Closing an energy window from both sides: 5 electrons in 6 orbitals of the radical [CH2]C(=N)F

The radical C₂H₃FN (SMILES [CH2]C(=N)F, with its heavy atoms numbered from the left). Bond lengths in Å: C2–N 1.27. We keep 5 electrons in 6 localized ROHF/6-31G* orbitals of the doublet, and freeze the other 26. Filled in the mean field: 1 = sp(N), 2 = π(C2–N). Half filled: 3 = p(C1) − p(N). Empty: 4 = π*(C2–N), 5 = outer sp(N), 6 = outer π(C2–N). Outer orbitals lie beyond the valence shells.

H = Σ h_pq E_pq + ½ Σ (pq|rs)(E_pq E_rs − δ_qr E_ps), where E_pq = a_p†a_q + b_p†b_q, and a and b annihilate up and down electrons. Our bounds are for this finite model, defined by these rounded integrals, with h_pq = h_qp, (pq|rs) = (qp|rs) = (rs|pq) and all others zero. Repulsion integrals under 15 were replaced by their mean field. All energies are in millihartree.
h11 = −2448, h22 = −2157, h33 = −1496, h44 = −1643, h55 = −1121, h66 = −1077, h15 = 372, h23 = 188, h24 = 174, h26 = 304, h34 = −265, h36 = −114, h46 = −141
(11|11) = 734, (11|22) = 464, (11|33) = 270, (11|44) = 420, (11|55) = 617, (11|66) = 484, (22|22) = 487, (22|33) = 313, (22|44) = 469, (22|55) = 404, (22|66) = 435, (33|33) = 473, (33|44) = 346, (33|55) = 251, (33|66) = 269, (44|44) = 500, (44|55) = 369, (44|66) = 400, (55|55) = 563, (55|66) = 436, (66|66) = 448
(12|12) = 33, (14|14) = 30, (15|15) = 135, (16|16) = 20, (23|23) = 58, (24|24) = 121, (26|26) = 66, (34|34) = 65, (36|36) = 18, (46|46) = 61, (56|56) = 39
(11|15) = −172, (11|23) = −103, (11|24) = −114, (11|26) = −97, (11|34) = 98, (11|36) = 45, (11|46) = 97, (22|15) = −87, (22|23) = −57, (22|26) = −81, (22|34) = 68, (22|36) = 21, (22|46) = 40, (33|15) = −27, (33|23) = 57, (33|26) = −36, (33|34) = −70, (44|15) = −80, (44|23) = −23, (44|24) = 39, (44|26) = −91, (44|34) = 46, (44|36) = 15, (55|15) = −120, (55|23) = −82, (55|24) = −93, (55|26) = −74, (55|34) = 78, (55|36) = 34, (55|46) = 77, (66|15) = −96, (66|23) = −76, (66|24) = −65, (66|26) = −70, (66|34) = 76, (66|36) = 27, (66|46) = 65
(12|13) = −18, (12|14) = −28, (12|56) = 31, (13|14) = 17, (13|56) = −17, (14|56) = −29, (15|23) = 37, (15|24) = 49, (15|26) = 62, (15|34) = −35, (15|36) = −32, (15|46) = −59, (23|24) = 49, (23|26) = 19, (23|34) = −51, (23|36) = −17, (23|46) = −36, (24|26) = 17, (24|34) = −21, (24|36) = −25, (24|46) = −68, (26|34) = −25, (26|36) = −25, (26|46) = −36, (34|46) = 23, (36|46) = 27

We want a narrow window on the energy E of the lowest doublet. Is the lower bound or the trial state more at fault? The variational 2-RDM (two-electron reduced density matrix) lower bound, or bootstrap, is a semidefinite program. Its unknowns are the one- and two-body moments (expectation values), and it minimizes ⟨H⟩ under conditions that the true state meets. The moments that it finds, the minimizer, need not be those of any state. They can be taken real, and averaged over spin rotations and the changes of orbitals' signs that leave H unchanged. For an open shell, averaging over rotations makes the program smaller but the bound weaker. We start with the sum rules ⟨N⟩ = 5, ⟨E_pq N⟩ = 5⟨E_pq⟩ and ⟨S²⟩ = ¾, and with ⟨O†O⟩ ≥ 0 for every O that removes two electrons (the P condition), adds two (Q) or moves one (G). At each step we try further conditions, going on to larger ones, up to a limit, if none gains much. We shortlist them by their results, and from that list keep the cheapest that gains at least half as much as the best. We then try some larger trial states, and take the smallest that would gain more than that condition did. As if full CI were out of reach, we allow at most 178 coefficients.

For orbital 1, say, α1 = a1†a1, β1 = b1†b1, α1′ = 1 − α1, n1 = E11, m1 = 2 − n1, q1 = n1 − 1, S1 is its spin, and z1, s1 and d1 project on zero, single and double occupation. A configuration lists the number of electrons in each orbital. The upper bound comes from a cheap configuration-interaction (CI) trial state, here CI in the configurations 221000, 201200, 211100, 021020 and 111011, at −6626.287. Its main configurations, with their weights rounded down, are 221000 95.6%, 211100 2.0%, 201200 1.7%, 021020 0.30%, 111011 0.23%. We start from the minimizer's likeliest configuration, and add others, now and later, in order of their gains in perturbation theory. Numbers are computed in floating point unless they are called proved. Proved bounds are rounded outwards. Unproved energies and gains can be off by 1 in their last digit, as we round them so that they add up. Working uses the printed numbers, an expectation value given without working uses the unrounded moments, and a 0 may be a small number rounded.

Step 1. P, Q and G give −6646.441, which leaves a gap of 20.154. We show a few of the moments, rounded, in units of 10⁻⁴. We mostly pick ones that differ a lot from the trial state's, or that a test below depends on.
moment | meaning | trial state | minimizer
m2 | holes in π(C2–N) | 580 | 847
s3 | orbital 3 singly occupied | 10000 | 9858
z1 | sp(N) empty | 30 | 55
S1·S3 | spin correlation of sp(N) and orbital 3 | 0 | 33
S1·S5 | spin correlation of sp(N) and outer sp(N) | −18 | −42
S3·S5 | spin correlation of orbital 3 and outer sp(N) | 0 | 28
E51E42 | electrons from sp(N) to outer sp(N) and from π(C2–N) to π*(C2–N) | 0 | −845
Against the trial state, the minimizer changes the terms of H that move no electrons by +23.51. Among the others, it saves most on moving two electrons from sp(N) and π(C2–N) to π*(C2–N) and outer sp(N) (−8.28), then an electron from orbital 3 to π*(C2–N) (−6.23), then an electron from π(C2–N) to π*(C2–N) (−4.84).

Erdahl's T1 condition is ⟨O†O + OO†⟩ ≥ 0 for any sum O of products of three annihilators. The three-body terms cancel. T2 is like T1, but for products of a creator followed by two annihilators. The negative eigenvalues of the whole T1 matrix, over spin orbitals, add up to −725 in those units, with most weight on products of the orbitals 234 (29%), 135 (10%), 224 (7%) and 145 (6%). Those of T2 add up to −3370, led by 4†34 (12%), 2†23 (9%), 3†24 (8%) and 4†24 (8%).

To find the numbered tests, we scan thousands of simple inequalities at the minimizer, and pick a few that it breaks, favouring short ones with a large estimated gain.

(1) Let T = S1 + S5, the spin of sp(N) and outer sp(N), and R = S − T. They must couple to spin ½, so T·S = ½(S² + T² − R²) is 0 if T² = 0, and otherwise has these ranges: T² = ¾, −¼ to ¾; T² = 2, −½ to 1. So T² − T·S ≥ 0.
⟨T·R⟩ = ⟨S1·S2 + S1·S3 + S1·S4 + S1·S6 + S2·S5 + S3·S5 + S4·S5 + S5·S6⟩ = 11 + 33 + 16 + 0 + 5 + 28 + 3 + 0 = 96
With T·S = T² + T·R, ⟨T² − T·S⟩ = ⟨−T·R⟩ = −96, which is impossible. The trial state gives 0.

(2) An odd number of electrons in orbital 3 leaves a net spin. With Y = q3 and T = 2 S1 − S3 + 2 S5, Y + 2Tz is odd, so its square is at least 1, and averaging over rotations gives 3Y² + 4T² ≥ 3.
⟨Y²⟩ = ⟨1 − s3⟩ = 10000 − 9858 = 142
⟨T²⟩ = ⟨3 s1 + ¾ s3 + 3 s5 − 4 S1·S3 + 8 S1·S5 − 4 S3·S5⟩ = 3(61) + ¾(9858) + 3(62) − 4(33) + 8(−42) − 4(28) = 7182.5
⟨3Y² + 4T² − 3⟩ = 3(142) + 4(7182.5) − 30000 = −844, which is impossible. The trial state gives 0.

T2′ extends T2 by letting each of its two squares add its own single annihilators, on any of the same orbitals, to O. Braces limit O to some orbitals. Three sets in braces give the orbitals for each of O's three factors. Doublet or quartet limits O to that spin. We can ask that a few orbitals have a positive reduced density matrix, with only the electron numbers and spins that the other orbitals can complete. Its higher moments are new unknowns, shared with any other condition on those orbitals.
A condition's cost is its number of Lagrange multipliers: one for an equation or inequality, and r(r + 1)/2 for each spin block with r rows, which makes 2034 for P, Q and G. Its least eigenvalue is that of its matrix at the current minimizer, in the moments' units, with a row for each distinct product of operators. Its gain is the rise in the bound when we add it and solve again. A density matrix has a row for each allowed state. Higher moments are chosen to make the least eigenvalue as large as possible, even where kept conditions share them.
To search for good orbitals for a type of condition, we estimate the gains of many choices, solve with up to three of the most promising, and list the best. Other candidates may just take the orbitals of a numbered test. In all we solve with 11 conditions, and list 6.
condition | cost | least eigenvalue | gain
(2) alone | 1 | – | 0.288
(1) for every choice of orbitals | 15 | – | 0.547
quartet T2 on {2,3,4} | 45 | −79 | 0.897
T2′ on {1,3} | 81 | −14 | 0.035
density matrix of {1,3,5} | 104 | −3.7 | 0.401
T2′ on {2,3,4}†{3}{2,3,4} | 252 | −116 | 1.164
We keep quartet T2 on {2,3,4}, and the gap falls to 19.257.

We can also lower the upper bound. The trial state has 10 coefficients, one for each spin-adapted configuration, and we try some with more.
trial state | coefficients | fall in energy
CI with at most one singly occupied orbital | 60 | −6.783
CISD (up to two electrons moved from 221000) | 87 | 13.903
multireference CISD (up to two electrons moved from 221000 or 211100) | 142 | 14.526
CISDT (up to three electrons moved from 221000) | 172 | 14.648
We move to CISD (up to two electrons moved from 221000), at −6640.190, and the gap falls to 5.354.

Step 2.
moment | meaning | trial state | minimizer
m2 | holes in π(C2–N) | 760 | 859
s3 | orbital 3 singly occupied | 9881 | 9812
z1 | sp(N) empty | 33 | 50
S1·S5 | spin correlation of sp(N) and outer sp(N) | −36 | −41
E42² | a pair from π(C2–N) to π*(C2–N) | −2524 | −2880

The negative eigenvalues of T1 add up to −574, led by 234 (19%), 135 (10%), 244 (6%) and 224 (5%). Those of T2 add up to −2155, led by 2†23 (8%), 3†24 (6%), 4†34 (6%) and 2†15 (5%).

(3) The spin of outer sp(N) can couple to sp(N) only while that holds one electron, and S1·S5 is −¾ in a singlet and ¼ in a triplet. So S1·S5 ≥ −¾ s1.
⟨¾ s1 + S1·S5⟩ = ¾(50) + (−41) = −3.5, which is impossible. The trial state gives 0.

(4) W = 3 S1·S5 + S1·S3 vanishes unless sp(N) has an unpaired electron. If only orbital 5 has one too, W ≥ −9/4, and if only 3 has, W ≥ −¾. If both have, W is 1 in the quartet and −1 ± ½√7 in the doublets. So, rounding down, W ≥ −(19/8) s1.
⟨(19/8) s1 + 3 S1·S5 + S1·S3⟩ = (19/8)(50) + 3(−41) + (−18) = −22.25, which is impossible. The trial state gives 5.9. Mixing in 22.25/28.15 ≈ 79% of the trial state would repair it, so alone it can close at most that much of the gap.

We solve with 14 conditions, and list 8.
condition | cost | least eigenvalue | gain
(4) alone | 1 | – | 0.028
density matrix of {1,5} | 15 | −0.65 | 0.022
(3) for every choice of orbitals | 30 | – | 0.022
T1 on {2,3,4} | 37 | −51 | 0.722
(4) for every choice of orbitals | 120 | – | 0.028
T2′ on {2,3,4}†{3}{2,3,4} | 252 | −57 | 0.492
quartet T2 on {2,3,4,6} | 300 | −19 | 0.596
T2′ on {2,3,4}†{2,3}{3,4} | 423 | −61 | 0.637
We keep T1 on {2,3,4}, and the gap falls to 4.632.

trial state | coefficients | fall in energy
the same CI with 101111, 011120 and 001220 added | 95 | 0.742
the same CI with 101111, 011120, 001220, 002120, 110111, 102011, 200201 and 001022 added | 105 | 0.945
multireference CISD (up to two electrons moved from 221000 or 211100) | 142 | 0.623
multireference CISD (up to two electrons moved from 221000, 211100 or 201200) | 152 | 0.884
We move to the same CI with 101111, 011120 and 001220 added, at −6640.932, and the gap falls to 3.890.

Step 3.
moment | meaning | trial state | minimizer
s3 | orbital 3 singly occupied | 9877 | 9826
m1n5 | holes in sp(N) times electrons in outer sp(N) | 166 | 199
m2n4 | holes in π(C2–N) times electrons in π*(C2–N) | 1044 | 1107
S3·S5 | spin correlation of orbital 3 and outer sp(N) | 0 | 23
E62² | a pair from π(C2–N) to outer π(C2–N) | −422 | −654
Against the trial state, the minimizer changes the terms of H that move no electrons by +7.64. Among the others, it saves most on moving a pair from π(C2–N) to outer π(C2–N) (−1.54), then an electron from orbital 3 to π*(C2–N) (−1.36), then an electron from π(C2–N) to π*(C2–N) (−1.25).

The negative eigenvalues of T1 add up to −331, led by 135 (11%), 234 (10%), 224 (7%) and 124 (6%). Those of T2 add up to −1539, led by 2†23 (5%), 4†26 (4%), 6†36 (4%) and 3†24 (4%).

(5) This tests the spins and occupations of sp(N), orbital 3 and outer sp(N) with the T1 operators u = a1b3a5, v = a1a3b5 and w = b1a3a5, writing (u,v) for ⟨u†v + vu†⟩.
(u,u) = ⟨α1β3α5 + α1′β3′α5′⟩ = ⟨¼ m1 + ¼ n5 − ¼ m1q3 − ¼ m1n5 + ¼ q3n5 − ⅓ S1·S3 + ⅓ S1·S5 − ⅓ S3·S5⟩ = ¼(159) + ¼(129) − ¼(7) − ¼(199) + ¼(−12) − ⅓(3) + ⅓(−44) − ⅓(23) ≈ −5.8, which is already impossible
(v,v) = ⟨α1α3β5 + α1′α3′β5′⟩ = ⟨¼ m1 + ¼ n5 − ¼ m1q3 − ¼ m1n5 + ¼ q3n5 + ⅓ S1·S3 − ⅓ S1·S5 − ⅓ S3·S5⟩ = ¼(159) + ¼(129) − ¼(7) − ¼(199) + ¼(−12) + ⅓(3) − ⅓(−44) − ⅓(23) = 25.5
(w,w) = ⟨β1α3α5 + β1′α3′α5′⟩ = ⟨¼ m1 + ¼ n5 − ¼ m1q3 − ¼ m1n5 + ¼ q3n5 − ⅓ S1·S3 − ⅓ S1·S5 + ⅓ S3·S5⟩ = ¼(159) + ¼(129) − ¼(7) − ¼(199) + ¼(−12) − ⅓(3) − ⅓(−44) + ⅓(23) ≈ 39
(u,v) = ⟨−a3†b5†b3a5⟩ = ⟨⅔ S3·S5⟩ = ⅔(23) ≈ 15.3
(u,w) = ⟨−a1†b3†b1a3⟩ = ⟨⅔ S1·S3⟩ = ⅔(3) = 2
(v,w) = ⟨−a1†b5†b1a5⟩ = ⟨⅔ S1·S5⟩ = ⅔(−44) ≈ −29.3
For O = 3u − 2v − w, (O,O) = 9(−5.8) + 4(25.5) + 39 − 12(15.3) − 6(2) + 4(−29.3) = −224, which is impossible. The trial state gives 56. So alone it can close at most 224/280 ≈ 80% of the gap.

(6) An odd number of electrons in π(C2–N), orbital 3, π*(C2–N) and outer π(C2–N) leaves a net spin. With Y = m2 − q3 − n4 − n6 and T = S2 + S3 + S4 + S6, Y + 2Tz is odd, so 3Y² + 4T² ≥ 3.
⟨Y²⟩ = ⟨1 + m2 + n4 + n6 + 2 z2 − s3 + 2 d4 + 2 d6 − 2 m2q3 − 2 m2n4 − 2 m2n6 + 2 q3n4 + 2 q3n6 + 2 n4n6⟩ = 10000 + 840 + 714 + 68 + 2(228) − 9826 + 2(197) + 2(22) − 2(135) − 2(1107) − 2(100) + 2(8) + 2(−28) + 2(46) = 58
⟨T²⟩ = ⟨¾ s2 + ¾ s3 + ¾ s4 + ¾ s6 + 2 S2·S3 + 2 S2·S4 + 2 S2·S6 + 2 S3·S4 + 2 S3·S6 + 2 S4·S6⟩ = ¾(383) + ¾(9826) + ¾(319) + ¾(25) + 2(−123) + 2(55) + 2(−19) + 2(−153) + 2(−2) + 2(−13) ≈ 7405
⟨3Y² + 4T² − 3⟩ = 3(58) + 4(7405) − 30000 = −206, which is impossible. The trial state gives 78.

We solve with 11 conditions, and list 7.
condition | cost | least eigenvalue | gain
(5) alone | 1 | – | 0.040
(5) for every choice of orbitals | 120 | – | 0.048
T1 on {2,3,4,6} | 220 | −22 | 0.692
T2′ on {2,3,6}†{6}{2,4} | 231 | −6.6 | 0.045
density matrices of {1,2,5}, {1,3,5}, {2,3,4} and {2,4,6} | 416 | −1.8 | 0.816
T2′ on {2,3,4}†{2,3}{3,4} | 423 | −4.7 | 0.016
density matrix of {2,3,4,6} | 846 | −0.93 | 1.991
The last addition has cut the gain of T2′ on {2,3,4}†{2,3}{3,4} from 0.637 to 0.016. We keep the density matrix of {2,3,4,6}, and the gap falls to 1.899.

trial state | coefficients | fall in energy
the same CI with 002120, 102011 and 110111 added | 103 | 0.146
the same CI with 002120, 102011, 110111, 200201, 012020, 001022, 010121 and 001121 added | 110 | 0.278
multireference CISD (up to two electrons moved from 221000, 211100 or 201200) | 152 | 0.142
CISDT (up to three electrons moved from 221000) | 172 | 0.003
The condition gained more, so the trial state stays.

Step 4.
moment | meaning | trial state | minimizer
z1 | sp(N) empty | 36 | 45
n4n5 | electrons in π*(C2–N) times electrons in outer sp(N) | 24 | 83
S1·S5 | spin correlation of sp(N) and outer sp(N) | −37 | −41
S3·S5 | spin correlation of orbital 3 and outer sp(N) | 0 | 16
E43 | an electron from orbital 3 to π*(C2–N) | 510 | 582

The negative eigenvalues of T1 add up to −159, led by 135 (12%), 124 (10%), 145 (8%) and 335 (8%). Those of T2 add up to −661, led by 4†15 (7%), 1†15 (5%), 2†15 (5%) and 5†15 (5%).

(7) W = 3 S1·S5 − S1·S4 vanishes unless sp(N) has an unpaired electron. If only orbital 5 has one too, W ≥ −9/4, and if only 4 has, W ≥ −¼. If both have, W is ½ in the quartet and −½ ± ½√13 in the doublets. So, rounding down, W ≥ −(19/8) s1.
⟨(19/8) s1 + 3 S1·S5 − S1·S4⟩ = (19/8)(51) + 3(−41) − 13 ≈ −14.9, which is impossible. The trial state gives 5.9.

Three-positivity is ⟨O†O⟩ ≥ 0 for every O with terms of degree one and three, with the three-body moments as new unknowns.
We solve with 15 conditions, and list 9.
condition | cost | least eigenvalue | gain
T2′ on {1,5} | 81 | −1.9 | 0.019
density matrix of {1,4,5} | 104 | −0.70 | 0.049
(7) for every choice of orbitals | 120 | – | 0.022
density matrices of {1,2,5}, {1,3,5}, {1,4,5} and {1,5,6} | 416 | −0.76 | 0.191
density matrices of {1,2,5}, {1,3,5}, {2,3,4} and {2,4,6} | 416 | −0.76 | 0.112
T2′ on {1,5}†{1,5}{2,3,4,5} | 925 | −13 | 0.155
T2′ on {1,2,3,4}†{5}{1,2,3,4} | 1039 | −11 | 0.156
three-positivity on {1,4,5} | 1094 | −4.2 | 0.045
all of T1 | 2695 | −14 | 0.529
We keep all of T1, and the gap falls to 1.370.

trial state | coefficients | fall in energy
the same CI with 002120, 102011 and 110111 added | 103 | 0.146
the same CI with 002120, 102011, 110111, 200201, 012020, 001022, 010121 and 001121 added | 110 | 0.278
multireference CISD (up to two electrons moved from 221000, 211100 or 201200) | 152 | 0.142
CISDT (up to three electrons moved from 221000) | 172 | 0.003
The condition gained more, so the trial state stays.

Step 5.
moment | meaning | trial state | minimizer
m2 | holes in π(C2–N) | 792 | 827
n4 | electrons in π*(C2–N) | 678 | 703
s3 | orbital 3 singly occupied | 9877 | 9862
S3·S4 | spin correlation of orbital 3 and π*(C2–N) | −141 | −151
E43 | an electron from orbital 3 to π*(C2–N) | 510 | 568
Against the trial state, the minimizer changes the terms of H that move no electrons by +3.24. Among the others, it saves most on moving an electron from orbital 3 to π*(C2–N) (−0.65), then an electron from π(C2–N) to π*(C2–N) (−0.64), then a pair from π(C2–N) to outer π(C2–N) (−0.47).

The whole T1 matrix has hardly any negative part. The negative eigenvalues of T2 add up to −100, led by 5†15 (11%), 4†15 (5%), 1†15 (5%) and 5†16 (5%).

We solve with 9 conditions, and list 6.
condition | cost | least eigenvalue | gain
density matrices of {1,2,5}, {1,3,5}, {1,4,5} and {1,5,6} | 416 | −0.12 | 0.034
density matrix of {1,2,3,5} | 846 | −0.05 | 0.074
three-positivity on {1,3,5} | 1094 | −0.62 | 0.008
quartet T2 | 4095 | −0.84 | 0.030
T2 on {2,3,4,5,6}†{1,2,5}{1,3,4,5,6} | 10345 | −1.8 | 0.017
T2 on {1,2,3,4,6}†{1,2,3,4,6}{1,2,3,4,5,6} | 18250 | −5.0 | 0.261
We keep T2 on {1,2,3,4,6}†{1,2,3,4,6}{1,2,3,4,5,6}, and the gap falls to 1.109.

trial state | coefficients | fall in energy
the same CI with 002120, 102011 and 110111 added | 103 | 0.146
the same CI with 002120, 102011, 110111, 200201, 012020, 001022, 010121 and 001121 added | 110 | 0.278
multireference CISD (up to two electrons moved from 221000, 211100 or 201200) | 152 | 0.142
CISDT (up to three electrons moved from 221000) | 172 | 0.003
We move to the same CI with 002120, 102011, 110111, 200201, 012020, 001022, 010121 and 001121 added, at −6641.210, and the gap falls to 0.831.

We stop here, as the conditions have grown too costly.

These five additions cost 21873. Leaving out each addition in turn would lose 0.000, 0.000, 0.373, 0.214 and 0.261. So quartet T2 on {2,3,4}, for one, could now be dropped. For comparison, with the last trial state, P, Q and G would leave 1.972 with all of T1 at a cost of 2695, or 0.312 with all of T2′ at a cost of 30201.

For the member of the multiplet with Sz = S, which S₊ annihilates, instead of the average over rotations, P, Q and G alone would cost 5772 and leave an energy gap of 1.558.

For the conditions that we kept, the Lagrange multipliers write H as a constant plus terms with nonnegative expectation values (a sum-of-squares certificate, too long to print). Rounding them and the trial state, checking in exact arithmetic and rounding the result outwards proves −6642.041 ≤ E ≤ −6641.210.
Evaluating the certificate in the trial state shows where the remaining gap is, rounded so as to add up: 0.073 in P, 0.009 in Q, 0.252 in G, 0.091 in the density matrix of {2,3,4,6}, 0.147 in all of T1 and 0.259 in T2 on {1,2,3,4,6}†{1,2,3,4,6}{1,2,3,4,5,6}. The other conditions have under 0.001 each. Full CI, which is affordable here, gives −6641.353, so 0.143 of the gap is the trial state's own error.